When does the well e^(−r) + r e^(−3r) first bind in the s wave? Pointwise and averaged bounds

Take H = −∇² − g v(r) (ħ = 1, mass ½) in the continuum in three dimensions, with v(r) = e^(−r) + r e^(−3r). Bound states with ℓ = 0 appear at g = g₁, g₂, …. Write the radial function at zero energy as f/r, and bound g₁ by iterating from f₀ = 1 − e^(−r). Compare the start 1 − e^(−3r), and the case of v multiplied by e^(−r).

Bounds are rounded outwards (lower ones down, upper ones up), and Temple's parameter ρ is rounded down. Errors and gaps come from the printed numbers.

Let h = Gf be the bounded solution of −h″ = v f with h(0) = 0. G has a positive kernel and eigenvalues 1/gⱼ, so g₁ lies between the extremes of f/Gf for any positive f (Collatz–Wielandt). Put fₙ₊₁ = Gfₙ.

v f₀ = e^(−r) − e^(−2r) + r e^(−3r) − r e^(−4r)
f₁ = 685/864 − e^(−r) + e^(−2r)/4 − (2/27 + r/9)e^(−3r) + (1/32 + r/16)e^(−4r)
f₀/f₁ has its minimum 1/(685/864) = 864/685 ≈ 1.2613 at r = ∞, and has its maximum, from the slopes, 1/(79/144) = 144/79 ≈ 1.8228 at r = 0.
v f₁ = 685e^(−r)/864 − e^(−2r) + (1/4 + 685r/864)e^(−3r) − (2/27 + 10r/9)e^(−4r) + (1/32 + 5r/16)e^(−5r) − (2r/27 + r²/9)e^(−6r) + (r/32 + r²/16)e^(−7r)
f₂ = 83366887/140026320 − 685e^(−r)/864 + e^(−2r)/4 − (1009/11664 + 685r/7776)e^(−3r) + (17/432 + 5r/72)e^(−4r) − (1/160 + r/80)e^(−5r) + (7/5832 + r/243 + r²/324)e^(−6r) − (13/38416 + 15r/10976 + r²/784)e^(−7r)
f₁/f₂ has its minimum (685/864)/(83366887/140026320) ≈ 1.3317 at r = ∞, and has its maximum, from the slopes, (79/144)/(2620171/6667920) = 3658095/2620171 ≈ 1.3961 at r = 0. Then f₃ and f₄ are found in the same way, but not written out.

G is symmetric, so aᵢ₊ⱼ = ∫₀^∞ v fᵢ fⱼ dr depends only on i + j, and each aₖ/aₖ₊₁ is a Rayleigh quotient above g₁.
a₀ = 1 − 1 + 1/3 + 1/9 − 1/8 + 1/25 = 647/1800 ≈ 0.3594444
a₁ ≈ 0.2646191, a₀/a₁ ≈ 1.358347
a₂ ≈ 0.1955386, a₁/a₂ ≈ 1.353283
a₃ ≈ 0.1445892, a₂/a₃ ≈ 1.352373
a₄ ≈ 0.1069287, a₃/a₄ ≈ 1.352202

Temple's inequality needs a number ρ ≤ g₂. Here Tr G = ∫ r v dr = 29/27 ≈ 1.0741, so g₁ ≤ a₁/a₂ ≤ 1.354 gives g₂ ≥ 1/(29/27 − 1/1.354) ≥ 2.98. With ρ = 2.98, g₁ ≥ (ρaₖ₊₁ − aₖ)/(ρaₖ₊₂ − aₖ₊₁) if the numerator is positive, and k = 0 gives about 0.429121/0.318086. The row for fₙ gives the extremes of fₙ₋₁/fₙ, and then Temple's lower and Rayleigh's upper bound from the unrounded moments up to a₂ₙ, each pair with its relative gap.

iterate | least ratio | greatest | gap/g₁ | Temple | Rayleigh | gap/g₁
f₁ | 1.261 | 1.83 | 42% | 1.3490 | 1.3533 | 0.32%
f₂ | 1.331 | 1.397 | 4.9% | 1.35205 | 1.352202 | 0.011%
f₃ | 1.3478 | 1.3593 | 0.85% | 1.3521574 | 1.3521627 | 0.00039%
f₄ | 1.35130 | 1.3535 | 0.16% | 1.35216103 | 1.352161229 | 0.000015%

A validated node count gives 1.352161171 < g₁ < 1.352161173, and g₂ ≈ 6.992. Measured from the middle of that interval, the last step divided the least ratio's error by 5.1 and Rayleigh's by 27. Knowing g₂ ≥ 6.99 would raise Temple's bound at f₂ to 1.35216070, and cut its error from 0.0082% to 0.000035%.

Starting instead from f₀ = 1 − e^(−3r):
v f₀ = e^(−r) + r e^(−3r) − e^(−4r) − r e^(−6r)
f₁ = 433/432 − e^(−r) − (2/27 + r/9)e^(−3r) + e^(−4r)/16 + (1/108 + r/36)e^(−6r)
f₀/f₁ has its minimum 1/(433/432) = 432/433 ≈ 0.99769 at r = ∞, and has its maximum, from the slopes, 3/(5/6) = 18/5 = 3.6 at r = 0. Then f₂ is found in the same way, but not written out.
a₀ = 1 + 1/9 − 1/2 − 1/18 + 1/7 + 1/81 = 403/567 ≈ 0.7107584
a₁ ≈ 0.4848081, a₀/a₁ = 91400400/62344183 ≈ 1.466061
a₂ ≈ 0.3533290, a₁/a₂ ≈ 1.372115
So a₁/a₂ gives g₁ ≤ 1.373, an error of 1.5% instead of 0.084%, and f₁/f₂ lies between 1.269 and 1.55, a gap of 21% instead of 4.9%.

For v multiplied by e^(−r), from f₀ = 1 − e^(−r):
v f₀ = e^(−2r) − e^(−3r) + r e^(−4r) − r e^(−5r)
f₁ = 5549/36000 − e^(−2r)/4 + e^(−3r)/9 − (1/32 + r/16)e^(−4r) + (2/125 + r/25)e^(−5r)
f₀/f₁ has an interior minimum just above 4.82 at r ≈ 0.45, and has its maximum 1/(5549/36000) = 36000/5549 ≈ 6.4877 at r = ∞. Then f₂ is found in the same way, but not written out.
a₀ = 1/2 − 2/3 + 1/4 + 1/16 − 2/25 + 1/36 = 337/3600 ≈ 0.09361111
a₁ ≈ 0.018215213, a₀/a₁ ≈ 5.139172
a₂ ≈ 0.0035588543, a₁/a₂ ≈ 5.118280
a₃ ≈ 0.00069573657, a₂/a₃ ≈ 5.115232
a₄ ≈ 0.00013602633, a₃/a₄ ≈ 5.114720
Tr G = 9/32 = 0.28125 and g₁ ≤ a₁/a₂ ≤ 5.119 allow ρ = 11.6. Temple's quotient at f₂ is about 0.00451169/0.000882169, so the moments give 5.11431 ≤ g₁ ≤ 5.11472, while f₁/f₂ lies between 5.045 and 5.23. These gaps are 0.0080% and 3.6% of the node count's g₁ ≈ 5.1146.